Weighted cluster bounds for the spinless model with two repulsions on the chain of linked squares at n = 1/2

Spinless fermions move on an infinite one-dimensional lattice with sites A, B, C and D in each cell. Each cell's bonds, with the far end's cell offset in brackets, are of four types:
  α (in squares): A–B, A–C, B–D, C–D, with t = 1, V = 4
  β (links): D–A(1), with t = 1.5, V = 4
  γ (farther pairs): A–D, with t = 0, V = 3
  δ (farther pairs): B–C, with t = 0, V = 3
Coordination numbers are 4 for A and D, and 3 for B and C.

  H = Σ_bonds [−t T_ij + V q_i q_j],

with T_ij = c†_i c_j + h.c. and q_i = n_i − ½. There are n = 1/2 fermions per site, or 2 per cell, and e is the ground-state energy per site. How well do clusters of 2 to 14 sites bound e from below?

Bounds are rounded outwards (lower ones down, upper ones up). Unless stated otherwise, gaps and percentages come from the printed numbers.

Single bonds. First write H as a sum of two-site operators h.
  α, 4 per cell (1 = A, 2 = B): h = −T_12 + 4 q_1 q_2. With N = 0 to 2 fermions the lowest levels are 1, −2 and 1.
  β, 1 per cell (1 = D, 2 = A): h = −1.5 T_12 + 4 q_1 q_2. The levels are 1, −2.5 and 1.
  γ, 1 per cell (1 = A, 2 = D): h = 3 q_1 q_2. The levels are 0.75, −0.75 and 0.75.
  δ, 1 per cell (1 = B, 2 = C): the same h as γ.
The minima add, so e ≥ [4 × (−2) − 2.5 − 0.75 − 0.75]/4 = −3.0000.

Upper bounds come from trial states. Uncorrelated sites, filled at random, have energy 0. A Hartree–Fock state in a doubled cell (densities that differ by up to 0.78 on equivalent sites) gives e ≤ −1.21265. A matrix-product state of bond dimension 16 gives e ≤ −1.22182. A gap is the distance from a lower bound to −1.22182, relative to the energy 1.22182 gained over the uncorrelated sites.

Anderson's clusters. Averaging a ground state over the lattice's symmetries keeps its energy and gives equivalent terms equal means. The equivalent sites are A ~ D and B ~ C. So if a cluster operator h has the same total coefficient, for each type of term, as one cell of H, then 4e = ⟨h⟩, which is at least the lowest level λ of h over all sectors of particle number. Particle–hole symmetry makes a chemical potential unnecessary. A cluster's means refer to the lowest state of h, or to a mixture if there are several. Several clusters (I, II, …) may share h, and then their λ add. In equal sharing, each of them counts once for every symmetric copy that it has per cell. The table gives the lower bound on e when each total is shared equally, and when the shares are optimized. Sites are named by position, so B1 is site B of cell 1.
row | sites | shape | bonds | largest sector | equal weights | optimized | gap | seconds
(a) | B0 D0 A1; A0 B0 C0; A0 B0 D0 | path; triangle; triangle | 1α 1β; 2α 1δ; 2α 1γ | 3 | −1.67814 | −1.62890 | 33% | <0.1
(b) | A0 B0 C0; A0 D0 A1 | triangle; path | 2α 1δ; 1β 1γ | 3 | −1.94235 | −1.94235 | 59% | <0.1
(c) | A0 B0 C0 D0; B0 C0 D0 A1 | complete graph; triangle, one dangling site | 4α 1γ 1δ; 2α 1β 1δ | 6 | −1.36473 | −1.33335 | 9.1% | <0.1
(d) | A0 B0 C0 D0 A1 | four triangles, one dangling site | 4α 1β 1γ 1δ | 10 | −1.37897 | −1.28538 | 5.2% | <0.1
(e) | D0 A1 B1 C1 D1 A2 | four triangles, two dangling sites | 4α 2β 1γ 1δ | 20 | −1.26618 | −1.26618 | 3.6% | <0.1
(f) | B0 D0 A1 B1 C1 D1 A2 | four triangles, three dangling sites | 5α 2β 1γ 1δ | 35 | −1.38514 | −1.25445 | 2.7% | 0.1
(g) | A0 B0 C0 D0 A1 B1 C1 D1 | eight triangles | 8α 1β 2γ 2δ | 70 | −1.35804 | −1.24109 | 1.6% | <0.1
(h) | A0 B0 C0 D0 A1 B1 C1 D1 A2 | eight triangles, one dangling site | 8α 2β 2γ 2δ | 126 | −1.28907 | −1.23226 | 0.85% | 0.3
(i) | D0 A1 B1 C1 D1 A2 B2 C2 D2 A3 | eight triangles, two dangling sites | 8α 3β 2γ 2δ | 252 | −1.26272 | −1.23186 | 0.82% | 0.2
(j) | A0 B0 C0 D0 A1 B1 C1 D1 A2 B2 C2 D2 | twelve triangles | 12α 2β 3γ 3δ | 924 | −1.28692 | −1.22411 | 0.19% | 0.8
(k) | D0 A1 B1 C1 D1 A2 B2 C2 D2 A3 B3 C3 D3 A4 | twelve triangles, two dangling sites | 12α 4β 3γ 3δ | 3432 | −1.25399 | −1.22324 | 0.12% | 3
With equal weights (d), (f), (g), (h) and (j) each lose to some smaller cluster. Optimized, (g) with 8 sites beats every equal-weight row.

Number the sites as listed, from 1. Row (a) has bonds α 12, β 23 in I, α 12 13, δ 23 in II and α 12 23, γ 13 in III. Its optimized weights round to
  h on I = −2.21 T_12 − 1.5 T_23 + 1.4 q_1 q_2 + 4 q_2 q_3.
  h on II = −0.89(T_12 + T_13)/2 + 7.3(q_1 q_2 + q_1 q_3)/2 + 3 q_2 q_3.
  h on III = −0.9(T_12 + T_23)/2 + 7.3(q_1 q_2 + q_2 q_3)/2 + 3 q_1 q_3.
With 0, 1, 2, … fermions the lowest levels are about 1.35, −3.384, −3.384, 1.35 on I; 2.57, −1.562, −1.562, 2.57 on II; 2.57, −1.569, −1.569, 2.57 on III. The proved minima give e ≥ [−3.38382 − 1.56247 − 1.56932]/4 ≥ −1.62891. Keeping more decimals of the minima gives −1.62890.

Row (c) has bonds α 12 13 24 34, γ 14, δ 23 in I and α 13 23, β 34, δ 12 in II. Its optimized weights round to
  h on I = −1.28(T_12 + T_13 + T_24 + T_34)/4 + 4.23(q_1 q_2 + q_1 q_3 + q_2 q_4 + q_3 q_4)/4 + 3 q_1 q_4 − 0.92 q_2 q_3.
  h on II = −2.72(T_13 + T_23)/2 − 1.5 T_34 + 11.77(q_1 q_3 + q_2 q_3)/2 + 4 q_3 q_4 + 3.92 q_1 q_2.
The levels are about 1.58, −1.170, −1.169, −1.170, 1.58 on I; 4.92, −4.164, −4.165, −4.164, 4.92 on II. The proved minima give e ≥ [−1.17047 − 4.16492]/4 ≥ −1.33385. A separate certificate, not shown, has less rounded coefficients, and its own minima over all particle numbers give −1.33335.

Row (d) has bonds α 12 13 24 34, β 45, γ 14, δ 23. Its optimized weights round to
  h = −1.01(T_12 + T_13)/2 − 2.99(T_24 + T_34)/2 − 1.5 T_45 + 1.65(q_1 q_2 + q_1 q_3)/2 + 14.35(q_2 q_4 + q_3 q_4)/2 + 4 q_4 q_5 + 3 q_1 q_4 + 3 q_2 q_3.
The levels are about 6.50, −5.143, −5.142, −5.142, −5.143, 6.50. The proved minimum gives e ≥ −5.14260/4 = −1.28565. A separate certificate with less rounded coefficients gives −1.28538.

Row (h) has bonds α 12 13 24 34 56 57 68 78, β 45 89, γ 14 58, δ 23 67. In its certificate, h is the sum over rows of the coefficient times the average of the operators.
operators | equal share | mean at equal shares (uncertified) | optimized coefficient, rounded
T_ij on α bonds, total −4:
  T_12, T_13 | 1/4 | 0.57 | −0.5
  T_24, T_34 | 1/4 | 0.34 | −1.31
  T_56, T_57 | 1/4 | 0.44 | −1.48
  T_68, T_78 | 1/4 | 0.31 | −0.71
T_ij on β bonds, total −1.5:
  T_45 | 1/2 | 0.39 | −0.88
  T_89 | 1/2 | 0.68 | −0.62
q_i q_j on α bonds, total 16:
  q_1 q_2, q_1 q_3 | 1/4 | −0.16 | −0.11
  q_2 q_4, q_3 q_4 | 1/4 | −0.15 | 1.7
  q_5 q_6, q_5 q_7 | 1/4 | −0.18 | 7.02
  q_6 q_8, q_7 q_8 | 1/4 | −0.14 | 7.39
q_i q_j on β bonds, total 4:
  q_4 q_5 | 1/2 | −0.17 | 4.22
  q_8 q_9 | 1/2 | −0.22 | −0.22
q_i q_j on γ bonds, total 3:
  q_1 q_4 | 1/2 | 0.07 | 0.1
  q_5 q_8 | 1/2 | 0.09 | 2.9
q_i q_j on δ bonds, total 3:
  q_2 q_3 | 1/2 | 0.08 | −0.08
  q_6 q_7 | 1/2 | 0.15 | 3.08
The levels are about 6.50, −1.19, −3.87, −4.85, −4.929, −4.929, −4.85, −3.87, −1.19, 6.50. The proved minimum gives e ≥ −4.92922/4 ≥ −1.23231. A separate certificate with less rounded coefficients gives −1.23226. Equal weights let ⟨T_89⟩ exceed ⟨T_45⟩ by 0.29, and the optimum brings both to about 0.41.

Reweighting (h) gains 0.05681, or 84% of its gap at equal weights. By the unrounded bounds of separate runs, reweighting only q_i q_j gives 71% of that gain and only T_ij gives 46%.

The gap 0.01044 of (h) splits among the terms of H by the difference of their uncertified means:
term | coefficient per site | mean in the bound | in the best trial state | part of the gap
T_ij on α bonds | −1 | 0.4126 | 0.4049 | 0.0077
T_ij on β bonds | −0.375 | 0.4136 | 0.3890 | 0.0092
q_i q_j on α bonds | 4 | −0.1597 | −0.1685 | −0.0352
q_i q_j on β bonds | 1 | −0.1712 | −0.1654 | 0.0058
q_i q_j on γ bonds | 0.75 | 0.0867 | 0.0994 | 0.0095
q_i q_j on δ bonds | 0.75 | 0.1073 | 0.1251 | 0.0134

Result: −1.22324 ≤ e ≤ −1.22182, a gap of 0.12%. The lower bound comes from row (k), by a separate certificate that is not shown.